Three-index conditions on a few orbitals: FBP⁻, (8e, 6o)

The model geometry is linear, with these bond lengths in Å: B–F 1.34; B–P 1.69. H is the Coulomb Hamiltonian of 8 electrons in the 6 natural orbitals of a ¹A₁ CASSCF/def2-SVP solution, with 11 inner orbitals (9 a₁, 1 b₁, 1 b₂) kept full. This finite model is defined by its integrals in double precision, and its lower bounds say nothing about the continuum.

Orbitals (C2v labels; main atomic weights):
1 (b₁), 2 (b₂): F 2pπ
3 (b₁), 4 (b₂): π(B–P); P 3p 66%, B 2p 32%
5 (b₁), 6 (b₂): π*(B–P); B 2p 61%, P 3p 33%

The determinant Φ with occupations |222200⟩ lies at −464.6762 hartree. E is H's lowest singlet eigenvalue, in millihartree (mEh) from there, and −E will be called the correlation energy. On which orbitals must T1 and T2′ be imposed to mend the DQG lower bound?

Energy bounds are rounded outwards (lower ones down, upper ones up). The gaps and percentages that follow come from the printed numbers.

⟨H⟩ is linear in the one- and two-electron density matrices (the moments), so its minimum under conditions that every state obeys is a lower bound, here certified in interval arithmetic. The minimizing moments are called the optimum. With annihilators a, occupations n = a†a and their total N, ⟨B†B⟩ ≥ 0 for any linear combination B of monomials aa (D), a†a† (Q) or a†a (G). For aaa (T1) or a†aa (T2), the three-electron terms cancel in ⟨B†B + BB†⟩ ≥ 0. T2′ is ⟨B†B + CC†⟩ ≥ 0, where C is of type a†aa and B adds single annihilators to it. The moments are spin-invariant, and obey the sum rules ⟨X(N − 8)⟩ = ⟨XS_z⟩ = 0 for X = 1 or a†a.

Full CI (57 ¹A₁ functions) gives a state Ψ with the leading weights |222200⟩ 0.943, |221111⟩ 0.022, |220220⟩ 0.016, |222002⟩ 0.016, |220022⟩ 0.00079, |112211⟩ 0.00054 and occupations 1.999, 1.999, 1.943, 1.943, 0.058, 0.058. Ψ proves E ≤ −44.140 and is numerically exact, so a lower bound's gap to that is its own slack. DQG gives E ≥ −45.557 in 0.2 s, a gap of 1.417 mEh, or 3.2% of the correlation energy.

Restricted to k orbitals, T1 and T2′ are matrices with one row for each operator, or k(2k² − k + 1) spin-adapted rows. The DQG optimum, with (uncertified) occupations 1.999, 1.999, 1.937, 1.937, 0.064, 0.064, violates them by over 10⁻⁵ on 0 of the 15 pairs, 4 of the 20 triples and 9 of the 15 quadruples of orbitals. An eigenvalue is the least value of a condition's mean square over B with coefficients of norm 1. Each line below adds the conditions on one of the most violated sets to DQG, or on all sets of a size at once, as separate matrices.
orbitals | rows | lowest eigenvalue | E ≥ | DQG gap closed
{3,5,6} | 48 | −0.00097 | −45.506 | 3.6%
{4,5,6} | 48 | −0.00097 | −45.506 | 3.6%
{3,4,5} | 48 | −0.00091 | −45.432 | 8.8%
{3,4,5,6} | 116 | −0.0018 | −45.125 | 30%
{1,4,5,6} | 116 | −0.0010 | −45.502 | 3.9%
{2,3,5,6} | 116 | −0.0010 | −45.502 | 3.9%
{1,3,5,6} | 116 | −0.00099 | −45.457 | 7.1%
all pairs | 210 | – | −45.557 | 0%
all triples | 960 | – | −45.425 | 9.3%
all quadruples | 1740 | – | −45.124 | 31%

Now grow the best of those quadruples, 3, 4 [π(B–P)] and 5, 6 [π*(B–P)], by adding each time the orbital that exposes the lowest eigenvalue. The DQG optimum violates T1 on the set. Take B₁ = a₆↓a₆↑a₃↑ and B₂ = a₆↑a₅↑a₄↓ (braces are anticommutators).
rounded mean of | Ψ | DQG
{B₁†, B₁} = n₃↑n₆↑n₆↓ + (1−n₃↑)(1−n₆↑)(1−n₆↓) = 1 − n₃↑ − n₆↑ − n₆↓ + n₃↑n₆↑ + n₃↑n₆↓ + n₆↑n₆↓ | 0.03224 | 0.03615
{B₂†, B₂} = n₄↓n₅↑n₆↑ + (1−n₄↓)(1−n₅↑)(1−n₆↑) | 0.00688 | 0.00645
{B₁†, B₂} = −[n₆↑ + (1−n₆↑)]a†₃↑a†₆↓a₅↑a₄↓ = −a†₃↑a†₆↓a₅↑a₄↓ | −0.01457 | −0.01580
In the last column the cross term's size exceeds the Cauchy–Schwarz limit √(0.03615×0.00645) = 0.01527. For B = B₁ + 2B₂, ⟨B†B + BB†⟩ = 0.03615 + 4×0.00645 − 4×0.01580 = −0.00125, against 0.00148 in Ψ.
The DQG optimum violates T2′ on the set. Take B₁ = a†₆↓a₅↑a₄↑ and B₂ = a†₄↓a₄↑a₃↑.
rounded mean of | Ψ | DQG
{B₁†, B₁} = n₄↑n₅↑(1−n₆↓) + (1−n₄↑)(1−n₅↑)n₆↓ = n₆↓ + n₄↑n₅↑ − n₄↑n₆↓ − n₅↑n₆↓ | 0.03234 | 0.03623
{B₂†, B₂} = n₃↑n₄↑(1−n₄↓) + (1−n₃↑)(1−n₄↑)n₄↓ | 0.00673 | 0.00631
{B₁†, B₂} = −[n₄↑ + (1−n₄↑)]a†₄↓a†₅↑a₆↓a₃↑ = −a†₄↓a†₅↑a₆↓a₃↑ | −0.01457 | −0.01580
In the last column the cross term's size exceeds the Cauchy–Schwarz limit √(0.03623×0.00631) = 0.01512. For B = B₁ + 2B₂, ⟨B†B + BB†⟩ = 0.03623 + 4×0.00631 − 4×0.01580 = −0.00173, against 0.00098 in Ψ. With 116 rows on {3,4,5,6} (0.2 s), E ≥ −45.125: 30% of the DQG gap is closed.

Adding orbital 1 or 2 would expose an eigenvalue of −0.0015 or −0.0015, so 1 [F 2pπ] is next. The previous optimum violates T1 on the enlarged set. Take B₁ = a₃↑a₁↓a₁↑, B₂ = a₃↓a₃↑a₁↑, B₃ = a₆↓a₅↑a₄↑ and B₄ = a₅↓a₅↑a₃↑, with {B₁†, B₃} = {B₂†, B₃} = 0.
rounded mean of | Ψ | optimum
{B₁†, B₁} = n₁↑n₁↓n₃↑ + (1−n₁↑)(1−n₁↓)(1−n₃↑) = 1 − n₁↑ − n₁↓ − n₃↑ + n₁↑n₁↓ + n₁↑n₃↑ + n₁↓n₃↑ | 0.970678 | 0.969448
{B₂†, B₂} = n₁↑n₃↑n₃↓ + (1−n₁↑)(1−n₃↑)(1−n₃↓) | 0.959831 | 0.958193
{B₃†, B₃} = n₄↑n₅↑n₆↓ + (1−n₄↑)(1−n₅↑)(1−n₆↓) | 0.014325 | 0.015171
{B₄†, B₄} = n₃↑n₅↑n₅↓ + (1−n₃↑)(1−n₅↑)(1−n₅↓) | 0.000761 | 0.000816
{B₁†, B₂} = −[n₁↑n₃↑ − (1−n₁↑)(1−n₃↑)]a†₁↓a₃↓ = (1 − n₁↑ − n₃↑)a†₁↓a₃↓ | −0.000215 | −0.000547
{B₁†, B₄} = [n₃↑ + (1−n₃↑)]a†₁↑a†₁↓a₅↓a₅↑ = a†₁↑a†₁↓a₅↓a₅↑ | −0.013984 | −0.017494
{B₂†, B₄} = −[n₃↑ + (1−n₃↑)]a†₁↑a†₃↓a₅↓a₅↑ = −a†₁↑a†₃↓a₅↓a₅↑ | 0.001500 | 0.003949
{B₃†, B₄} = [n₅↑ + (1−n₅↑)]a†₄↑a†₆↓a₅↓a₃↑ = a†₄↑a†₆↓a₅↓a₃↑ | 0.002695 | 0.002760
For B = 3B₁ − B₂ − 28B₃ + 155B₄, the last column gives ⟨B†B + BB†⟩ = 9×0.969448 + 0.958193 + 784×0.015171 + 24025×0.000816 + 6×0.000547 − 930×0.017494 − 310×0.003949 − 8680×0.002760 = −0.265439, against 2.348328 in Ψ.
The previous optimum violates T2′ on the enlarged set. Take B₁ = a†₆↓a₅↑a₄↑, B₂ = a†₄↓a₄↑a₃↑, B₃ = a†₁↓a₅↑a₃↑ and B₄ = a†₁↓a₆↑a₄↑.
rounded mean of | Ψ | optimum
{B₁†, B₁} = n₄↑n₅↑(1−n₆↓) + (1−n₄↑)(1−n₅↑)n₆↓ = n₆↓ + n₄↑n₅↑ − n₄↑n₆↓ − n₅↑n₆↓ | 0.032343 | 0.033728
{B₂†, B₂} = n₃↑n₄↑(1−n₄↓) + (1−n₃↑)(1−n₄↑)n₄↓ | 0.006735 | 0.007012
{B₃†, B₃} = (1−n₁↓)n₃↑n₅↑ + n₁↓(1−n₃↑)(1−n₅↑) | 0.001187 | 0.001274
{B₄†, B₄} = (1−n₁↓)n₄↑n₆↑ + n₁↓(1−n₄↑)(1−n₆↑) | 0.001130 | 0.001184
{B₁†, B₂} = −[n₄↑ + (1−n₄↑)]a†₄↓a†₅↑a₆↓a₃↑ = −a†₄↓a†₅↑a₆↓a₃↑ | −0.014573 | −0.015171
{B₁†, B₃} = [n₅↑ + (1−n₅↑)]a†₁↓a†₄↑a₆↓a₃↑ = a†₁↓a†₄↑a₆↓a₃↑ | −0.000027 | 0.000181
{B₁†, B₄} = [n₄↑ + (1−n₄↑)]a†₁↓a†₅↑a₆↓a₆↑ = a†₁↓a†₅↑a₆↓a₆↑ | −0.000049 | 0.000040
{B₂†, B₃} = −[n₃↑ + (1−n₃↑)]a†₁↓a†₄↑a₅↑a₄↓ = −a†₁↓a†₄↑a₅↑a₄↓ | 0.000026 | 0.000334
{B₂†, B₄} = [n₄↑ + (1−n₄↑)]a†₁↓a†₃↑a₆↑a₄↓ = a†₁↓a†₃↑a₆↑a₄↓ | 0.000031 | −0.000068
{B₃†, B₄} = [(1−n₁↓) + n₁↓]a†₃↑a†₅↑a₆↑a₄↑ = a†₃↑a†₅↑a₆↑a₄↑ | 0.000859 | 0.000892
For B = 3B₁ + 7B₂ − 4B₃ + 3B₄, the last column gives ⟨B†B + BB†⟩ = 9×0.033728 + 49×0.007012 + 16×0.001274 + 9×0.001184 − 42×0.015171 − 24×0.000181 + 18×0.000040 − 56×0.000334 − 42×0.000068 − 24×0.000892 = −0.005594, against 0.017194 in Ψ. With 230 rows on {1,3,4,5,6} (0.3 s), E ≥ −44.660: 63% of the DQG gap is closed.

Orbital 2 [F 2pπ] comes last. The previous optimum violates T1 on the enlarged set. Take B₁ = a₄↑a₂↓a₂↑, B₂ = a₆↑a₅↓a₃↑ and B₃ = a₆↓a₆↑a₄↑, with {B₁†, B₂} = 0.
rounded mean of | Ψ | optimum
{B₁†, B₁} = n₂↑n₂↓n₄↑ + (1−n₂↑)(1−n₂↓)(1−n₄↑) = 1 − n₂↑ − n₂↓ − n₄↑ + n₂↑n₂↓ + n₂↑n₄↑ + n₂↓n₄↑ | 0.970678 | 0.969814
{B₂†, B₂} = n₃↑n₅↓n₆↑ + (1−n₃↑)(1−n₅↓)(1−n₆↑) | 0.014325 | 0.014566
{B₃†, B₃} = n₄↑n₆↑n₆↓ + (1−n₄↑)(1−n₆↑)(1−n₆↓) | 0.000761 | 0.000745
{B₁†, B₃} = [n₄↑ + (1−n₄↑)]a†₂↑a†₂↓a₆↓a₆↑ = a†₂↑a†₂↓a₆↓a₆↑ | −0.013984 | −0.016327
{B₂†, B₃} = −[n₆↑ + (1−n₆↑)]a†₃↑a†₅↓a₆↓a₄↑ = −a†₃↑a†₅↓a₆↓a₄↑ | −0.002695 | −0.002661
For B = B₁ + 10B₂ + 53B₃, the last column gives ⟨B†B + BB†⟩ = 0.969814 + 100×0.014566 + 2809×0.000745 − 106×0.016327 − 1060×0.002661 = −0.032203, against 0.201823 in Ψ. With 402 rows on {1,2,3,4,5,6} (0.8 s), E ≥ −44.514: 74% of the DQG gap is closed, and 0.374 mEh (0.85% of the correlation energy) is left.

Leaving one orbital out loses part of the full gain, from DQG to T1 and T2′ on all orbitals:
orbital | occupation in Ψ | E ≥ | share of the full gain lost
1 [F 2pπ] | 1.999 | −44.660 | 14%
2 [F 2pπ] | 1.999 | −44.660 | 14%
3 [π(B–P)] | 1.943 | −45.415 | 86%
4 [π(B–P)] | 1.943 | −45.415 | 86%
5 [π*(B–P)] | 0.058 | −45.416 | 86%
6 [π*(B–P)] | 0.058 | −45.416 | 86%

So 5 of the 6 orbitals, with 57% of the rows, bring 86% of what all 6 gain.